Lowest level of an octomino with free, hard and repulsive walls

· · · A
B C D E
F G H ·

In the union of these 8 unit squares, a particle has the energy ∫|∇ψ|² + ∮αψ², so that ∂ψ/∂n + αψ = 0 on the boundary. Here α = 5 along the bottom of FGH and the right of H; α = ∞ (hard, ψ = 0) along the left of BF, the right of AE and the bottom of E; and α = 0 (free, or Neumann) on every other wall. Bound the lowest eigenvalue λ, in the continuum. How does λ respond to a change of one wall?

Bounds are rounded outwards (lower ones down, upper ones up). Gaps come from the printed bounds.

Along a straight run of squares, the energy per unit probability is at least the lowest level of an interval with the same length and end coefficients.

direction | runs | length | α at the ends | level ≥
along x | A | 1 | 0, ∞ | 2.467
along x | BCDE | 4 | ∞, ∞ | 0.616
along x | FGH | 3 | 5, ∞ | 0.965
along y | AE | 2 | 0, ∞ | 0.616
along y | BF, CG, DH | 2 | 0, 5 | 0.510

No square's two runs are cheaper than B's, so slicing gives λ ≥ 1.126.

From above, try a piecewise bilinear ψ with these corner values:

 ·  ·  ·  3  0
 0 15 16  6  0
 0 11 12  0  0
 0  2  2  1  ·

Summed over A to H, ∫|∇ψ|² = (144 + 1054 + 102 + 880 + 144 + 456 + 544 + 496)/6 = 1910/3 and ∫ψ² = (252 + 2044 + 6612 + 3040 + 144 + 588 + 1912 + 724)/36 = 3829/9. The integral of ψ² is 8 where α = 5. So λ ≤ 870/547 ≤ 1.591.

Hersch's method gives each shared edge its own number p, and adds p∫ψ² over that edge to the energy on one side and −p∫ψ² on the other, which changes nothing in total. Each square then separates into intervals with these Robin coefficients at their ends (α at walls), and λ is at least the lowest square's level. The table gives each interval's two coefficients and its ground state, with rounded constants and coordinates measured within the square, and adds up the exact levels, each rounded down.

square | x ends: ground state | y ends: ground state | level ≥
A | (0, ∞): cos(πx/2) | (−0.83, 0): cosh(1.06(1−y)) | 2.467 − 1.119 = 1.348
B | (∞, −0.7): sin(0.921x) | (0.62, 0): cos(0.715(1−y)) | 0.847 + 0.510 = 1.357
C | (0.7, 0.23): cos(0.906x − 0.66) | (0.63, 0): cos(0.719(1−y)) | 0.821 + 0.517 = 1.338
D | (−0.23, 1.73): sin(0.850(1−x) + 0.46) | (0.8, 0): cos(0.791(1−y)) | 0.722 + 0.625 = 1.347
E | (−1.73, ∞): sinh(1.59(1−x)) | (∞, 0.83): sin(1.97y) | −2.537 + 3.879 = 1.342
F | (∞, −0.7): sin(0.921x) | (5, −0.62): sin(0.714y + 0.14) | 0.847 + 0.509 = 1.356
G | (0.7, 0.26): cos(0.923x − 0.65) | (5, −0.63): sin(0.698y + 0.14) | 0.852 + 0.486 = 1.338
H | (−0.26, 5): sin(1.12(1−x) + 0.22) | (5, −0.8): sin(0.288y + 0.058) | 1.259 + 0.083 = 1.342

Hence λ ≥ 1.338, set by C and G. Subdividing tightens this. Each row below uses the optimal p on its grid for the lower bound, and Rayleigh–Ritz with piecewise biquadratic functions for the upper one. Graded parts grow as 1:3:5:… from both ends.

parts per side | numbers p | functions | lower | upper | gap/upper | time
1 | 9 | 35 | 1.344 | 1.412 | 4.8% | 7 ms
2 equal | 50 | 135 | 1.353 | 1.399 | 3.3% | 10 ms
4 graded | 228 | 527 | 1.368 | 1.388 | 1.4% | 30 ms
8 graded | 968 | 2079 | 1.3755 | 1.3839 | 0.61% | 90 ms
16 graded | 3984 | 8255 | 1.3791 | 1.3826 | 0.25% | 0.5 s

With a single wall changed, the same two methods give these enclosures of λ, for seven of the eight walls.

wall | α | lower | upper
right of H | 5 → 0 | 1.293 | 1.308
bottom of FGH | 5 → 0 | 0.9170 | 0.9213
left of A | 0 → ∞ | 1.434 | 1.446
top of BCD | 0 → ∞ | 2.995 | 3.004
bottom of E | ∞ → 0 | 1.259 | 1.261
left of BF | ∞ → 0 | 0.7305 | 0.7319
right of AE | ∞ → 0 | 0.7275 | 0.7299